Is FCaBr linear or bent?

Let ρ be the departure of the F–Ca–Br angle of FCaBr from 180°, in radians, and model the bend as motion in a whole plane with radius ρ. In cm⁻¹,

H = −0.573∇² + V, V = 693ρ² + 647ρ⁴.

V was fitted to MP2/def2-TZVPP energies along a relaxed scan to ρ = 1.4 (rms error 4 cm⁻¹), and K = 0.573 comes from the mass-weighted length of that path's inner part; the rounded numbers define H. Its levels E(n, ℓ) have n radial nodes and angular momentum ℓ. Bound γ = 1 − 4[E(0,1) − E(0,0)]/[E(1,0) − E(0,0)], which is −1 for a harmonic linear molecule and +1 for a rigidly bent one. All claims are about this model, not about experiment.

Bounds, including derived ones, are rounded outwards (lower ones down, upper ones up). Slacks come from the printed numbers.

V is lowest at 180°, with harmonic quantum 2√(0.573·693) = 39.85. Put t = ρ². The uncertainty relation in sector ℓ is ⟨−∇²⟩⟨t⟩ ≥ (ℓ + 1)², so a line under V(t) gives a bound. V exceeds its tangent at t = b by 647(t − b)². For ℓ = 0, b = 0.03 gives −0.582 + 2√(0.573·731.82), so E(0,0) ≥ 40.37. For ℓ = 1, b = 0.05 gives −1.618 + 4√(0.573·757.7), so E(0,1) ≥ 81.72. For ℓ = 2, b = 0.08 gives −4.14 + 6√(0.573·796.52), so E(0,2) ≥ 124.0.

From above, the radial function ρ^p exp(−kt) has ⟨tʲ⟩ = (p + 1)…(p + j)/(2k)ʲ and kinetic energy 2Kk(1 + ℓ²/p), or 2Kk at ℓ = 0. For ℓ = 0, p = 0 and k = 18.3 give kinetic energy 20.97180 and ⟨V⟩ = 18.93443 + 0.96599, so E(0,0) ≤ 40.8723. For ℓ = 1, p = 1 and k = 18.6 give kinetic energy 42.6312 and ⟨V⟩ = 37.2581 + 2.8052, so E(0,1) ≤ 82.695. For ℓ = 2, p = 2 and k = 19 give kinetic energy 65.3220 and ⟨V⟩ = 54.7105 + 5.3767, so E(0,2) ≤ 125.410.

Barta's bound, the least local energy Hψ/ψ of a nodeless radial function, can follow the shape of V. The function exp(−28.38t)(1 + 0.754t)^14 has local energy

(40.8526 + 62.9339t − 19.3465t² + 320.158t³ + 367.83t⁴)/(1 + 0.754t)²,

which dips to 40.8526 at t = 0 and 40.8529 at t = 0.06. The table gives its minimum, checked by Sturm's theorem, and each bound's slack, which is its distance to the opposite bound in the last row of the final table, relative to the zero-point energy 40.87.

ℓ | Barta's function | bound | slack | slack of the tangent | slack from above
0 | exp(−28.38t)(1 + 0.754t)^14 | 40.852 | 0.036% | 1.2% | 0.014%
1 | ρ exp(−30.53t)(1 + 0.625t)^20 | 82.649 | 0.076% | 2.3% | 0.037%
2 | ρ² exp(−33.877t)(1 + 0.489t)^32 | 125.340 | 0.11% | 3.4% | 0.065%

E(1,0) has a node, so Barta's bound does not reach it. Write V = −10.9343 + 861.22ρ² + 647(ρ² − 0.13)², and replace the square of R = ρ² − 0.13 by RPR ≤ R², where P projects on N states of the oscillator in front, as Bazley and Fox do. That lowers every level and leaves a finite matrix. With Ritz values from above, in N + 1 states:

N | E(0,0) | E(0,1) | E(0,2) | E(1,0) | γ | time
1 | [40.48, 40.88] | [81.86, 82.70] | [124.1, 125.5] | [122.8, 126.4] | [−1.07, −0.90] | 10 ms
2 | [40.8650, 40.8668] | [82.6778, 82.6799] | [125.3821, 125.3834] | [124.6, 126.4] | [−0.998, −0.955] | 10 ms
3 | [40.866657, 40.866748] | [82.67949, 82.67988] | [125.38249, 125.38339] | [126.3003, 126.3023] | [−0.957696, −0.957625] | 10 ms
4 | [40.866745, 40.866746] | [82.679869, 82.679870] | [125.38336, 125.38337] | [126.3007, 126.3023] | [−0.957682, −0.957645] | 10 ms
5 | [40.866745, 40.866746] | [82.679869, 82.679870] | [125.38336, 125.38337] | [126.30218, 126.30219] | [−0.957648, −0.957647] | 10 ms

So in this model FCaBr is close to the linear limit. E(1,0) − E(0,2), which is zero for an oscillator, lies in [0.91881, 0.91883]; first order in 647ρ⁴ gives 2·647·0.573/693 = 1.07.

Gaps and ratios use the printed bounds unless stated. Intermediate decimals and uncertified values are each rounded from full precision. The verdict uses the row N = 5.